Closed-form bounds for coronene in the Hubbard model

The molecule is C₂₄H₁₂, with the SMILES c1cc2ccc3ccc4ccc5ccc6ccc1c1c2c3c4c5c61. Its 24 carbons, numbered in that order, have one π orbital each, and the 30 bonds are 1–2–…–24, 1–18, 3–20, 6–21, 9–22, 12–23, 15–24 and 19–24. The Hamiltonian is H = −t Σ hᵢⱼ + U Σ nᵢ↑nᵢ↓, where hᵢⱼ = Σσ (c†ᵢσ cⱼσ + h.c.) hops along a bond. Here t = 1 and U = 4, so energies are in units of t.

We bracket E₀, the lowest energy of this finite lattice model with 24 π electrons, from the bond graph and its spectrum. Working figures are rounded, while bounds come from interval arithmetic.

Bounds are rounded outwards (lower ones down, upper ones up), and working figures to the nearest. Gaps and percentages come from the printed bounds, and a percentage after “at least” is rounded down.

The graph is bipartite, with the 12 atoms 1, 3, 5, 7, 9, 11, 13, 15, 17, 19, 21 and 23 on one sublattice and 12 on the other, so by Lieb's theorem the ground state has spin 0. Its adjacency matrix A has no zero eigenvalues, and the eigenvalues are ±x, where y = x² solves y¹² − 30y¹¹ + 387y¹⁰ − … + 400 = 0. So x = 2.6751, 2.2143 (twice), 1.6751 (twice), 1.5392, 1.2143, 1 (three times) and 0.5392 (twice). Dropping the repulsion gives E₀ ≥ −2Σx ≥ −34.572.

At half filling the repulsion equals 2Σ(nᵢ − 1)². Give each atom all of its repulsion and half of each hop. Its d neighbours act as one orbital with hopping √d/2, so that star's lowest energy is 1 − √(1 + d). With 12 of degree 2 and 12 of degree 3, E₀ ≥ −12×0.7321 − 12×1.0000 = −20.7852.

Langer and Mattis's bound splits H − 24 by spin, into two copies of Tσ + Σsᵢ(nᵢσ − ½), where Tσ is one spin's hopping and sᵢ = 2nᵢ,−σ − 1 = ±1 is conserved. With s the diagonal matrix of those signs, each is at least −½tr√(A² + 1 − (As + sA)). Changing sign on one sublattice reverses only the last term, so by concavity it can be dropped:
E₀ ≥ 24 − tr√(A² + 1) ≈ 24 − 2(2.8559 + 2×2.4296 + 2×1.9509 + 1.8355 + 1.5731 + 3×1.4142 + 2×1.1361) = −19.0806, and the certified bound is E₀ ≥ −19.081.

For upper bounds, let the two spins fill the negative levels of −A with opposite staggered potentials ±Δ. At Δ = 1.4, with ω = √(x² + Δ²), each eigenvalue ±x contributes −x²/ω to the hopping energy and Δ/ω to the total staggered moment.

x | eigenvalues | ω | x²/ω | Δ/ω
2.6751 | 2 | 3.0193 | 2.3701 | 0.4637
2.2143 | 4 | 2.6198 | 1.8716 | 0.5344
1.6751 | 4 | 2.1831 | 1.2853 | 0.6413
1.5392 | 2 | 2.0807 | 1.1386 | 0.6729
1.2143 | 2 | 1.8532 | 0.7957 | 0.7555
1.0000 | 6 | 1.7205 | 0.5812 | 0.8137
0.5392 | 4 | 1.5002 | 0.1938 | 0.9332

The hopping energy is −25.4988, and the moment per atom is m = 0.71258. Each atom's double occupancy is (1 − mᵢ²)/4, and uneven moments only lower the total, so this spin-density wave's repulsion is at most 24(1 − m²) ≈ 11.8135, and E₀ ≤ −13.685. A self-consistent unrestricted determinant reaches −13.727, with |n↑ − n↓| = 0.77 (1, 2, 4, 5, 7, 8, 10, 11, 13, 14, 16, 17) and 0.67 (3, 6, 9, 12, 15, 18, 19, 20, 21, 22, 23, 24) on the atoms in brackets.

The free determinant Φ can also be mixed with Σ(nᵢ↑ − ½)(nᵢ↓ − ½)Φ. Φ's bond orders pᵢⱼ = (sign A)ᵢⱼ are 0.745 (1–2), 0.538 (1–18), 0.538 (3–20) and 0.522 (19–20) up to symmetry. Before rounding, they have Σp⁴ = 3.871 over all pairs and Σp³ = 6.138 over bonds. By Wick's theorem the new state has norm² v = (24 + 2×3.871)/16 = 1.984, and lies (34.572 + 2×6.138)/(4v) = 5.903 above Φ. This two-state mixture has about −10.572 + 2.9515 − √(2.9515² + 16v), and gives E₀ ≤ −13.980.

A product of singlets puts the six-electron ground state on the hexagons {1, 2, 3, 18, 19, 20}, {6, 7, 8, 9, 21, 22} and {12, 13, 14, 15, 23, 24} (at most −3.6687 each) and the two-electron one on 4–5, 10–11 and 16–17 (2 − √8 = −0.8284 each). The other nine bonds average to zero, so E₀ ≤ −13.491.

With the two-state mixture, −19.081 ≤ E₀ ≤ −13.980, a gap of 36% of that state's binding energy from separate atoms. A matrix-product state of bond dimension 200 reaches −16.249, so at least 44% of that gap is on the upper side. Redoing the closed-form constructions at other U, with Δ retuned (to 0, the free determinant, for U ≤ 2), gives:

U | E₀ ≥ | ≤ spin-density wave | ≤ two-state mixture | ≤ product of singlets | gap to the best of these
0.5 | −31.738 | −31.571 | −31.654 | −27.122 | 0.27%
1 | −29.223 | −28.571 | −28.890 | −24.487 | 1.2%
2 | −25.029 | −22.571 | −23.700 | −19.936 | 5.6%
8 | −12.480 | −7.311 | 4.732 | −7.560 | 65%
16 | −7.075 | −3.725 | 41.652 | −3.919 | 81%